Bounds on the addition energy of an icosahedron in the Hubbard model

The 12 sites have one orbital each, and the 30 bonds are 1–2–…–7, 8–9–10–11–12, 1–6, 1–8, 1–9, 1–12, 2–6, 2–7, 2–9, 3–7, 3–9, 3–10, 4–7, 4–10, 4–11, 5–7, 5–11, 5–12, 6–12, 8–10, 8–11 and 8–12. The Hamiltonian is H = −t Σ hᵢⱼ + U Σ nᵢ↑nᵢ↓, where hᵢⱼ = Σσ (c†ᵢσ cⱼσ + h.c.) hops along a bond. Here t = 1 and U = 12, so energies are in units of t.

E(N) is the lowest energy of this finite lattice model with N electrons and any spin. We bound Δ = E(12) + E(10) − 2E(11).

Bounds are rounded outwards (lower ones down, upper ones up). Differences and percentages come from the printed numbers.

The one-electron levels are −5, −2.236 (three times), 1 (five times) and 2.236 (three times), so 11 free electrons leave an open shell, with three in the five orbitals at 1.

energy | N = 10 | N = 11 | N = 12 | second difference
free electrons | −21.416 | −20.416 | −19.416 | 0.000
least interaction energy | 0 | 0 | 0 | 0
best determinant found (upper bounds) | −7.460 | −5.404 | −3.274 | 0.074
Lanczos vector (upper bounds) | −10.323 | −7.480 | −4.222 | 0.415

The Lanczos vectors have spins 0, 1/2 and 0. To prove Δ > 0, lower bounds on E(10) and E(12) must add up to more than 2×(−7.480) = −14.960. For each N we minimize ⟨H⟩ over moments for which ⟨A†B⟩ is a positive semidefinite matrix and ⟨A†(Σnᵢ − N)⟩ = 0, averaging over the 120 permutations of the sites that preserve H, and verify the dual solution in interval arithmetic. For N = 11 every multiplet has a member with total Sᶻ = ½, so that is fixed too. Rung 0 draws A and B from 1, cᵢσ, nᵢ, nᵢ↑nᵢ↓, cᵢ↑cᵢ↓ and the spins Sᵢ, and each later rung adds a family, all together with adjoints, spin-rotated images and i ↔ j.

rung | added | most moments | seconds | E(10) ≥ | E(11) ≥ | E(12) ≥ | Δ ≥ | Δ ≤
0 | – | 33 | 0.2 | −21.417 | −20.417 | −19.417 | −25.874 | 26.289
1 | nᵢ↓cᵢ↑ on the 12 sites | 45 | 0.2 | −13.750 | −11.052 | −7.990 | −6.780 | 7.559
2 | Sᶻᵢcⱼ↑ + S⁻ᵢcⱼ↓ on the 30 bonds | 113 | 0.6 | −11.978 | −9.190 | −5.284 | −2.302 | 3.835
3 | Sᶻᵢcₖ↑ + S⁻ᵢcₖ↓ on the 30 pairs i, k two bonds apart | 236 | 2.1 | −11.531 | −8.730 | −4.842 | −1.413 | 2.915
4 | Sᵢ×Sⱼ on the 30 bonds | 251 | 2.5 | −11.531 | −8.730 | −4.840 | −1.411 | 2.915
5 | c†ᵢσ cⱼσ′ and cᵢσ cⱼσ′ on the 30 bonds | 361 | 4.9 | −11.513 | −8.687 | −4.838 | −1.391 | 2.829
6 | Sᶻᵢ(nⱼ↓ − ½)cⱼ↑ + S⁻ᵢ(nⱼ↑ − ½)cⱼ↓ on the 30 bonds | 514 | 10 | −11.221 | −8.403 | −4.646 | −0.907 | 2.261
7 | nᵢcⱼ↑ on the 30 bonds | 709 | 24 | −11.162 | −8.358 | −4.635 | −0.837 | 2.171

No rung decides the sign of Δ, which the trial states put at 0.415. The last brackets on the three energies are 0.839, 0.878 and 0.413 wide, which makes that on Δ 3.008 wide, or 725% of the trial states' |Δ|.

Rung 7 gives these bounds when it is told less about the sector.

rung 7 with | E(10) ≥ | E(11) ≥ | E(12) ≥ | Δ ≥ | Δ ≤
no condition on Sᶻ | −11.162 | −8.379 | −4.635 | −0.837 | 2.213
only ⟨Σnᵢ⟩ = N | −11.163 | −8.379 | −4.635 | −0.838 | 2.213

These are some of the last rung's uncertified moments, with the symmetry-averaged trial states' in brackets.

moment | N = 10 | N = 11 | N = 12
⟨n₁⟩ | 0.833 (0.833) | 0.917 (0.917) | 1.000 (1.000)
Σ⟨nᵢ↑nᵢ↓⟩ | 0.302 (0.294) | 0.338 (0.311) | 0.400 (0.308)

Around other electron numbers, rung 7 gives:

N | E(N) ≥ | E(N) ≤ | Δ ≥ | trial Δ | Δ ≤
7 | −16.279 | −15.616 | – | – | –
8 | −15.880 | −15.679 | 1.501 | 2.745 | 3.147
9 | −13.578 | −12.997 | −1.048 | −0.008 | 1.154
10 | −11.162 | −10.323 | −1.290 | 0.169 | 1.847
11 | −8.358 | −7.480 | −0.837 | 0.415 | 2.171
12 | −4.635 | −4.222 | 3.884 | 5.684 | 6.510
13 | 3.798 | 4.720 | −0.475 | 0.936 | 2.780
14 | 13.600 | 14.598 | −1.136 | 0.869 | 2.865
15 | 24.262 | 25.345 | – | – | –